Certified bond orders and spin correlations of a Möbius ladder with 3 rungs in the Hubbard model

The six sites have one orbital each, and the nine bonds are 1–2–3–4–5–6, 1–4, 1–6, 2–5 and 3–6. The Hamiltonian is H = −t Σ hᵢⱼ + U Σ nᵢ↑nᵢ↓, where hᵢⱼ = Σσ (c†ᵢσ cⱼσ + h.c.) hops along a bond. Here t = 1 and U = 2, so energies are in units of t.

Consider the lowest state of this finite lattice model with six electrons and total spin S = Sᶻ = 0, or the equal mixture if there are several. We bound its expectation values of four local operators X, such as h₁₂, n₁↑n₁↓ and S₁·S₂. A bond's order is ⟨hᵢⱼ⟩/2.

Bounds are rounded outwards (lower ones down, upper ones up, after a tiny safety margin that can shift even round values). Ratios and percentages come from the printed numbers.

The one-electron levels are ±3 and 0 (four times), so six free electrons leave an open shell, with four in the four orbitals at 0. A Lanczos vector of spin 0 over 400 determinants shows that the lowest singlet has ⟨H⟩ ≤ −4.6054, against −4.4971 for the best determinant found, a correlation energy of 0.1083. So that singlet's ⟨X⟩ lies between the least and greatest values over all moments that obey its ceiling on ⟨H⟩, make ⟨A†B⟩ a positive semidefinite matrix, and have ⟨A†Z⟩ = 0 for Z = Σnᵢ − 6 and the total Sᶻ and S⁺. They are also invariant under spin rotations, particle–hole conjugation and the 72 permutations of the sites that preserve H. A and B run over 1, cᵢσ, nᵢ, nᵢ↑nᵢ↓, cᵢ↑cᵢ↓ and the spins Sᵢ and the families below, together with adjoints, spin-rotated images and i ↔ j.

level | added | moments | ⟨H⟩ ≥ | room under the ceiling | room/correlation energy | seconds for all X
1 | nᵢ↓cᵢ↑ on the 6 sites | 12 | −5.0828 | 0.4774 | 441% | 0.2
2 | Sᶻᵢcⱼ↑ + S⁻ᵢcⱼ↓ on the 9 bonds; Sᶻᵢcₖ↑ + S⁻ᵢcₖ↓ on the 6 pairs i, k two bonds apart | 20 | −4.6322 | 0.0268 | 25% | 0.3
3 | c†ᵢσ cⱼσ′ and cᵢσ cⱼσ′ on the 9 bonds; c†ⱼ↓cᵢ↑cᵢ↓ on the 9 bonds; nᵢcⱼ↑ on the 9 bonds; the spin-½ parts of c†cc, one factor per site, on the 18 connected triples | 47 | −4.6056 | 0.0002 | 0.18% | 1.9
4 | stationarity conditions, ⟨[H, A†B]⟩ = 0, true of any eigenstate, for A and B of the form cᵢ↑ or nᵢ↓cᵢ↑ | 47 | −4.6056 | 0.0002 | 0.18% | 1.7

Each end of each interval on ⟨X⟩ has its own verified certificate.

X | level 1 | level 2 | level 3 | level 4 | symmetry-averaged trial state
h₁₂ | [0.563, 0.667] | [0.624, 0.657] | [0.6387, 0.6413] | [0.6396, 0.6404] | 0.6400
n₁↑n₁↓ | [0.038, 0.117] | [0.084, 0.109] | [0.0952, 0.0972] | [0.0959, 0.0966] | 0.0962
S₁·S₂ | [−0.70, 0.01] | [−0.322, −0.278] | [−0.3094, −0.3073] | [−0.3086, −0.3080] | −0.3083
S₁·S₃ | [−0.35, 0.70] | [0.118, 0.172] | [0.1588, 0.1605] | [0.1595, 0.1599] | 0.1597

Level 2 proves that the spins on sites 1 and 3 are ferromagnetically correlated.

A worse trial state raises the ceiling. At level 3 the interval for h₁₂ then grows like this:

ceiling raised by | room | interval | width/√room
0 | 0.0002 | [0.6387, 0.6413] | 0.18
0.0002 | 0.0004 | [0.6380, 0.6419] | 0.19
0.0005 | 0.0007 | [0.6373, 0.6426] | 0.20
0.002 | 0.0022 | [0.6350, 0.6446] | 0.20

From the first row to the third, the width goes as the room to the power 0.57.